Free energy of the Ising antiferromagnet in a field on the cubic lattice with axial second neighbours

The infinite cubic lattice with axial second neighbours has a site at each integer (x,y,z). Bonds join sites that differ by (1,0,0), (0,1,0), (0,0,1) or (2,0,0). Each site has a spin + or −, and δᵢⱼ is 1 for equal spins and 0 otherwise, while uᵢ is 1 for + and 0 for −. The Boltzmann weight has a factor (5/6)^δᵢⱼ for each bond and (5/3)^uᵢ for each site. Up to a shift of the energy's zero, that is H = −ΣJσᵢσⱼ − hΣσᵢ with βJ = −0.091 and βh = 0.255. Z sums these weights on a box of N sites with free boundaries. Bound p = lim (ln Z)/N, which is −βf per site.

Bounds are rounded outwards (lower ones down, upper ones up), and the gaps between them come from the printed numbers.

Give the states +, − independent probabilities (4/7, 3/7) on every site. By Gibbs–Bogoliubov, p is at least any state's entropy plus its mean log weight, here 0.6829 + (100/49) ln(5/6) + (4/7) ln(5/3), so p ≥ 0.6027.

Order the sites by z, then y, then x, and write the weight as a product of one factor W per site, which depends on that site and on a few earlier ones, its shield. Summing over the last site turns its W into a number R(shield), and so on backwards, so each site multiplies Z by between min R and max R. Moving a positive factor from some sites in one W to their translates in another leaves p unchanged, and can make R more even. Site 0 is the origin, and its shield is the first k of 1, 2, … = (−1,0,0), (−2,0,0), (0,−1,0), (0,0,−1), (2,−1,0), (1,−1,0), (2,0,−1), (1,0,−1), (0,1,−1), (1,1,−1), (3,−1,0), (2,1,−1), (3,0,−1), (4,−1,0).

With nothing moved, only the sites that interact with site 0 matter.
W = (5/6)^(δ₀₁ + δ₀₂ + δ₀₃ + δ₀₄) · (5/3)^u₀, so R(++++) = 0.804 + 1 = 1.804, R(+++−) = R(++−+) = R(+−++) = R(−+++) = 0.965 + 0.833 = 1.798, R(+−−−) = R(−+−−) = R(−−+−) = R(−−−+) = 1.389 + 0.579 = 1.968, R(−−−−) = 1.667 + 0.482 = 2.149, and otherwise R = 1.852.
Hence, rounding outwards, 1.797 ≤ e^p ≤ 2.149, and 0.586 ≤ p ≤ 0.766.

At k = 4, move factors from 1 to 0; 2 to 0; 3 to 0 and 4 to 0.
W = (5/6)^(δ₀₁ + δ₀₂ + δ₀₃ + δ₀₄) · (5/3)^u₀ · (29/30)^(4u₀ − u₁ − u₂ − u₃ − u₄), so R(++++) = 0.804 + 1.145 = 1.949, R(+++−) = R(++−+) = R(+−++) = R(−+++) = 0.932 + 0.923 = 1.855, R(+−−−) = R(−+−−) = R(−−+−) = R(−−−+) = 1.2546 + 0.5987 ≈ 1.853, R(−−−−) = 1.4553 + 0.4823 ≈ 1.938, and otherwise R = 1.825.
Hence, rounding outwards, 1.824 ≤ e^p ≤ 1.949, and 0.601 ≤ p ≤ 0.668.

Next, arbitrary moved factors are optimized for each side separately, the lower one by a local search. The upper bound is then the Markov entropy decomposition, which replaces the entropy per site by that of a site given its shield. Gaps are relative to Δ = p − 0.5839, the gain over uniformly random states, which is 0.0344 at the midpoint of the best bounds.
k | shield states | p ≥ | p ≤ | gap/Δ | time
4 | 16 | 0.606 | 0.641 | 102% | 0.1 s
5 | 32 | 0.606 | 0.638 | 93% | 0.1 s
6 | 64 | 0.608 | 0.631 | 67% | 0.2 s
7 | 128 | 0.609 | 0.629 | 58% | 0.3 s
8 | 256 | 0.611 | 0.629 | 52% | 0.3 s
10 | 1,024 | 0.6153 | 0.6212 | 17% | 1 s
12 | 4,096 | 0.6153 | 0.6206 | 15% | 9 s
14 | 16,384 | 0.6164 | 0.6202 | 11% | 89 s

The Bethe approximation, 0.6186, is not excluded by the bounds. At k = 8, the upper bound is 0.766 with nothing moved, 0.665 with one-site factors and 0.629 with pairs, as with all factors.

The local distribution that attains the k = 14 upper bound has, uncertified, ⟨δᵢⱼ⟩ = 0.459 and ⟨uᵢ⟩ = 0.570, against 0.510 and 0.571 in the product state. With the weight (5/3)^(uᵢ) changed to w^(uᵢ), w = 25/18 gives p ≤ 0.5186 and w = 2 gives p ≤ 0.7264. As p is convex in ln w, with slope ⟨uᵢ⟩, chords to p ≥ 0.6164 prove 0.536 ≤ ⟨uᵢ⟩ ≤ 0.604, averaged over sites.